Testing whether energies add for a particle on the 3-sphere

(a) A particle on the unit 3-sphere has H = −∇² + V with V = −2 cos θ + 10 cos²θ (ħ²/2m = 1), where θ is the angle from a pole. E₀ is its lowest energy. The ground state has no node, so work among functions of θ alone. Here ∇²ψ = ψ″ + 2ψ′ cot θ, with weight sin²θ. With c = cos θ ∈ [−1, 1], V = 10c² − 2c. Let e₁ and e₂ be the corresponding energies with V replaced by V₁ = −2c and by V₂ = 10c². Prove or refute the claim E₀ ≥ e₁ + e₂.
(b) As in (a), with V = −16 cos θ + 10 cos²θ (which becomes 10c² − 16c) and V₁ = −16c.

Bounds are rounded outwards (lower ones down, upper ones up). Percentages and bounds on e₁ + e₂ come from the rounded numbers as printed.

(a) Adding the two Hamiltonians counts the kinetic energy twice, so the claim is not automatic. For real W(θ), integrating ‖ψ′ + Wψ‖² by parts gives H = A†A + U, with A = d/dθ + W and U = V + div W − W², where div W = W′ + 2W cot θ. As A†A ≥ 0, H ≥ inf U, and a number lies under U if the difference can be written with no negative term.

For V₁. Take ψ = 1 + c/2, so that ψ′ = −(1/2) sin θ. Averaging over the normalized measure, ⟨cⁿ⁺²⟩/⟨cⁿ⟩ = (n + 1)/(n + 4) and odd moments vanish, so ⟨c²⟩ = 1/4. Then
  norm = ⟨c²/4 + c + 1⟩ = 1/16 + 1 = 17/16
  kinetic = ⟨−c²/4 + 1/4⟩ = −1/16 + 1/4 = 3/16
  potential = ⟨−c³/2 − 2c² − 2c⟩ = −1/2
and e₁ ≤ (3/16 − 1/2)/(17/16) = −5/17 < −0.294.

For V₂. Take ψ = 1 − 2c²/3, so that ψ′ = (4c/3) sin θ. Averaging over the normalized measure, ⟨cⁿ⁺²⟩/⟨cⁿ⟩ = (n + 1)/(n + 4) and odd moments vanish, so ⟨c²⟩ = 1/4, ⟨c⁴⟩ = 1/8 and ⟨c⁶⟩ = 5/64. Then
  norm = ⟨4c⁴/9 − 4c²/3 + 1⟩ = 1/18 − 1/3 + 1 = 13/18
  kinetic = ⟨−16c⁴/9 + 16c²/9⟩ = −2/9 + 4/9 = 2/9
  potential = ⟨40c⁶/9 − 40c⁴/3 + 10c²⟩ = 25/72 − 5/3 + 5/2 = 85/72
and e₂ ≤ (2/9 + 85/72)/(13/18) = 101/52 < 1.943.

For V. With W = (bc + a) sin θ, U = b²c⁴ + 2abc³ + (a² − b² + 4b + 10)c² + (−2ab + 3a − 2)c − a² − b, and inf U is largest near a = 0.321 and b = −1.86. For W = (5/16 − 29c/16) sin θ,
  div W = −29c²/4 + 15c/16 + 29/16 and W² = −841c⁴/256 + 145c³/128 + 51c²/16 − 145c/128 + 25/256
  U = 841c⁴/256 − 145c³/128 − 7c²/16 + 9c/128 + 439/256
  U − 1077/640 = (c − 2/5)²[(841/256)(c + 33/145)² + 61/3200] + (281/6400)(c − 1/5)² ≥ 0
so E₀ ≥ 1077/640 > 1.682.

So e₁ + e₂ ≤ 1.649 < 1.682 ≤ E₀, and the claim is true here. Numerically (uncertified) e₁ ≈ −0.3133, e₂ ≈ 1.9237 and E₀ ≈ 1.8160, so the sum is off by 11% of the zero-point energy (1.92).

(b) For V₁. Take ψ = 1 + 5c + 5c², so that ψ′ = (−10c − 5) sin θ. Averaging over the normalized measure, ⟨cⁿ⁺²⟩/⟨cⁿ⟩ = (n + 1)/(n + 4) and odd moments vanish, so ⟨c²⟩ = 1/4 and ⟨c⁴⟩ = 1/8. Then
  norm = ⟨25c⁴ + 50c³ + 35c² + 10c + 1⟩ = 25/8 + 35/4 + 1 = 103/8
  kinetic = ⟨−100c⁴ − 100c³ + 75c² + 100c + 25⟩ = −25/2 + 75/4 + 25 = 125/4
  potential = ⟨−400c⁵ − 800c⁴ − 560c³ − 160c² − 16c⟩ = −100 − 40 = −140
and e₁ ≤ (125/4 − 140)/(103/8) = −870/103 < −8.44.

For V₂. Take ψ = 1 − 2c²/3, so that ψ′ = (4c/3) sin θ. Averaging over the normalized measure, ⟨cⁿ⁺²⟩/⟨cⁿ⟩ = (n + 1)/(n + 4) and odd moments vanish, so ⟨c²⟩ = 1/4, ⟨c⁴⟩ = 1/8 and ⟨c⁶⟩ = 5/64. Then
  norm = ⟨4c⁴/9 − 4c²/3 + 1⟩ = 1/18 − 1/3 + 1 = 13/18
  kinetic = ⟨−16c⁴/9 + 16c²/9⟩ = −2/9 + 4/9 = 2/9
  potential = ⟨40c⁶/9 − 40c⁴/3 + 10c²⟩ = 25/72 − 5/3 + 5/2 = 85/72
and e₂ ≤ (2/9 + 85/72)/(13/18) = 101/52 < 1.95.

For V. With W = a sin θ, U = (a² + 10)c² + (3a − 16)c − a², and inf U is largest near a = 1.17. For W = sin θ,
  div W = 3c and W² = 1 − c²
  U = 11c² − 13c − 1
  U + 39/8 = 11c² − 13c + 31/8 = 11(c − 13/22)² + 3/88 ≥ 0
so E₀ ≥ −39/8 > −4.88.

So e₁ + e₂ ≤ −6.49 < −4.88 ≤ E₀, and the claim is true here. Numerically (uncertified) e₁ ≈ −8.841, e₂ ≈ 1.924 and E₀ ≈ −3.739, so the sum is off by 119% of the zero-point energy (2.66).